Spin conditions in density-matrix bounds: SO₂⁺, (7e, 7o)

The model geometry is C2v, with these bond lengths in Å: each S–O 1.44. Angle: O1–S–O2 131°. H is the Coulomb Hamiltonian of 7 electrons in the 7 natural orbitals of a ²A₁ CASSCF/def2-SVP solution, with 12 inner orbitals (6 a₁, 1 a₂, 2 b₁, 3 b₂) kept full. This finite model is defined by its integrals in double precision, and its lower bounds say nothing about the continuum.

Orbitals (C2v labels; main atomic weights; outer means beyond the valence shells):
1 (a₁): in-plane π(S–O); O 2p 61%, S 3p 30%
2 (b₂): σ(S–O); O 2p 79%, S 3p 17%
3 (b₂): nonbonding; O 2p 90%
4 (a₁): σ*(S–O); O 2p 72%, S 3s 15%
5 (a₁): σ*(S–O); S 3p 36%, O 2p 33%
6 (b₂): σ*(S–O); S 3p 51%, O 2p 22%, non-valence 16%
7 (b₁): partly outer

The determinant Φ with occupations |2221000⟩ and unpaired spins up lies at −546.4592 hartree. E is H's lowest doublet eigenvalue, in millihartree (mEh) from there, and −E will be called the correlation energy. How much does each way of imposing the spin tighten the lower bound, and can the bounds order the doublet and the quartet of this H?

Energy bounds are rounded outwards (lower ones down, upper ones up). The gaps and percentages that follow come from the printed numbers.

⟨H⟩ is linear in the one- and two-electron density matrices (the moments), so its minimum under conditions that every state obeys is a lower bound, here certified in interval arithmetic. The minimizing moments are called the optimum. With annihilators a, occupations n = a†a and their total N, ⟨B†B⟩ ≥ 0 for any linear combination B of monomials aa (D), a†a† (Q) or a†a (G). For aaa (T1) or a†aa (T2), the three-electron terms cancel in ⟨B†B + BB†⟩ ≥ 0. T2′ is ⟨B†B + CC†⟩ ≥ 0, where C is of type a†aa and B adds single annihilators to it.

Full CI (210 ²A₁ functions) gives a state Ψ with the leading weights |2221000⟩ 0.941, |2112100⟩ 0.014, |2211010⟩ 0.011, |2202100⟩ 0.0073, |0221200⟩ 0.0038, |2121010⟩ 0.0028 and occupations 1.986, 1.966, 1.945, 1.021, 0.053, 0.028, 0.001. Ψ proves E ≤ −86.319 and is numerically exact, so a lower bound's gap to that is its own slack. The lowest quartet (⁴B₂, led by |2211100⟩ 0.882, |2121100⟩ 0.057) is at most 295.684 and the lowest sextet (⁶B₂, led by |2111110⟩ 0.993, |1111210⟩ 0.0035) is at most 1068.2.

With only ⟨X(N − 7)⟩ = 0, for X = 1 or a†a, every spin is admitted. ⟨X(S_z − 1/2)⟩ = 0 admits every S ≥ 1/2. ⟨S²⟩ = 3/4 can also be put on spin-averaged moments. One can also fix ⟨S²⟩ together with any S_z of the doublet. In the top component, S_z = 1/2, which is Ψ's and has 4 ↑ and 3 ↓ electrons, ⟨S₋S₊⟩ = 3/4 − 1/2×3/2 = 0, so ⟨XS₊⟩ = 0 as well.

Lower bounds on E, with gaps over the correlation energy:
imposed | moments | DQG | DQG+T1 | DQG+T1+T2′ | seconds | ⟨S²⟩ at DQG
no spin | 239 | −108.0 (25%) | −95.56 (11%) | −87.151 (0.96%) | 0.1/0.3/1.1 | 0.65
S², averaged | 239 | −103.74 (20%) | −95.19 (10%) | −87.133 (0.94%) | 0.07/0.1/1.1 | 0.75
S_z = 1/2 alone | 585 | −94.97 (10%) | −90.27 (4.6%) | −86.587 (0.31%) | 0.5/0.6/5.0 | 0.75
S², S_z = 1/2, S₊ | 585 | −94.81 (9.8%) | −90.18 (4.5%) | −86.560 (0.28%) | 0.4/0.6/4.3 | 0.75

The top component closes 51% of the averaged DQG gap.

Even in the top component, the DQG optimum violates T1, for example on orbitals 1 [in-plane π(S–O)], 2 [σ(S–O)], 3 [nonbonding] and 5 [σ*(S–O)]. Take B₁ = a₅↓a₃↓a₁↓ and B₂ = a₅↓a₂↓a₁↓ (braces are anticommutators).
rounded mean of | Ψ | DQG
{B₁†, B₁} = n₁↓n₃↓n₅↓ + (1−n₁↓)(1−n₃↓)(1−n₅↓) = 1 − n₁↓ − n₃↓ − n₅↓ + n₁↓n₃↓ + n₁↓n₅↓ + n₃↓n₅↓ | 0.0043 | 0.0028
{B₂†, B₂} = n₁↓n₂↓n₅↓ + (1−n₁↓)(1−n₂↓)(1−n₅↓) | 0.0039 | 0.0022
{B₁†, B₂} = [n₁↓n₅↓ − (1−n₁↓)(1−n₅↓)]a†₃↓a₂↓ = −(1 − n₁↓ − n₅↓)a†₃↓a₂↓ | 0.0039 | 0.0064
In the last column the cross term's size exceeds the Cauchy–Schwarz limit √(0.0028×0.0022) = 0.0025. For B = B₁ − B₂, ⟨B†B + BB†⟩ = 0.0028 + 0.0022 − 2×0.0064 = −0.0078, against 0.0004 in Ψ. Alone, this 2×2 block gives E ≥ −94.47, closing 4.0% of the gap.

There too, the DQG optimum violates T2, for example on orbitals 2 [σ(S–O)] and 4, 5 [σ*(S–O)]. Take B₁ = a†₂↑a₅↓a₄↓ and B₂ = a†₅↑a₅↓a₂↓.
rounded mean of | Ψ | DQG
{B₁†, B₁} = (1−n₂↑)n₄↓n₅↓ + n₂↑(1−n₄↓)(1−n₅↓) = n₂↑ − n₂↑n₄↓ − n₂↑n₅↓ + n₄↓n₅↓ | 0.9500 | 0.9423
{B₂†, B₂} = n₂↓(1−n₅↑)n₅↓ + (1−n₂↓)n₅↑(1−n₅↓) | 0.0046 | −0.0004
{B₁†, B₂} = [n₅↓ + (1−n₅↓)]a†₄↓a†₅↑a₂↓a₂↑ = a†₄↓a†₅↑a₂↓a₂↑ | −0.0367 | −0.0402
The last column's −0.0004 for B₂ is already impossible, and the cross term makes it worse. For B = B₁ + 14B₂, ⟨B†B + BB†⟩ = 0.9423 − 196×0.0004 − 28×0.0402 = −0.2617, against 0.8240 in Ψ. Alone, this 2×2 block gives E ≥ −94.76, closing 0.6% of the gap.

With averaged moments, the DQG optimum violates T1, for example on orbitals 2 [σ(S–O)], 3 [nonbonding] and 4, 6 [σ*(S–O)]. Take B₁ = a₆↑a₄↑a₃↑ and B₂ = a₆↑a₄↑a₂↑.
rounded mean of | averaged Ψ | DQG
{B₁†, B₁} = n₃↑n₄↑n₆↑ + (1−n₃↑)(1−n₄↑)(1−n₆↑) = 1 − n₃↑ − n₄↑ − n₆↑ + n₃↑n₄↑ + n₃↑n₆↑ + n₄↑n₆↑ | 0.003 | 0.001
{B₂†, B₂} = n₂↑n₄↑n₆↑ + (1−n₂↑)(1−n₄↑)(1−n₆↑) | 0.004 | −0.001
{B₁†, B₂} = [n₄↑n₆↑ − (1−n₄↑)(1−n₆↑)]a†₃↑a₂↑ = −(1 − n₄↑ − n₆↑)a†₃↑a₂↑ | −0.003 | −0.007
The last column's −0.001 for B₂ is already impossible, and the cross term makes it worse. For B = B₁ + B₂, ⟨B†B + BB†⟩ = 0.001 − 0.001 − 2×0.007 = −0.014, against 0.001 in the averaged Ψ.

The quartet is bounded with averaged moments and ⟨S²⟩ = 15/4. With the top component's bounds and the two trial energies, that encloses its height above the doublet.
conditions | quartet ≥ | at least | at most
DQG | 258.2 | 258.2 − (−86.319) = 344.519 | 295.684 − (−94.81) = 390.494
DQG+T1 | 273.5 | 273.5 − (−86.319) = 359.819 | 295.684 − (−90.18) = 385.864
DQG+T1+T2′ | 278.00 | 278.00 − (−86.319) = 364.319 | 295.684 − (−86.560) = 382.244
DQG proves that the doublet is the lower of the two in these orbitals, and the last rung pins the splitting to a width of 17.925, or 4.7% of the trial energies' difference.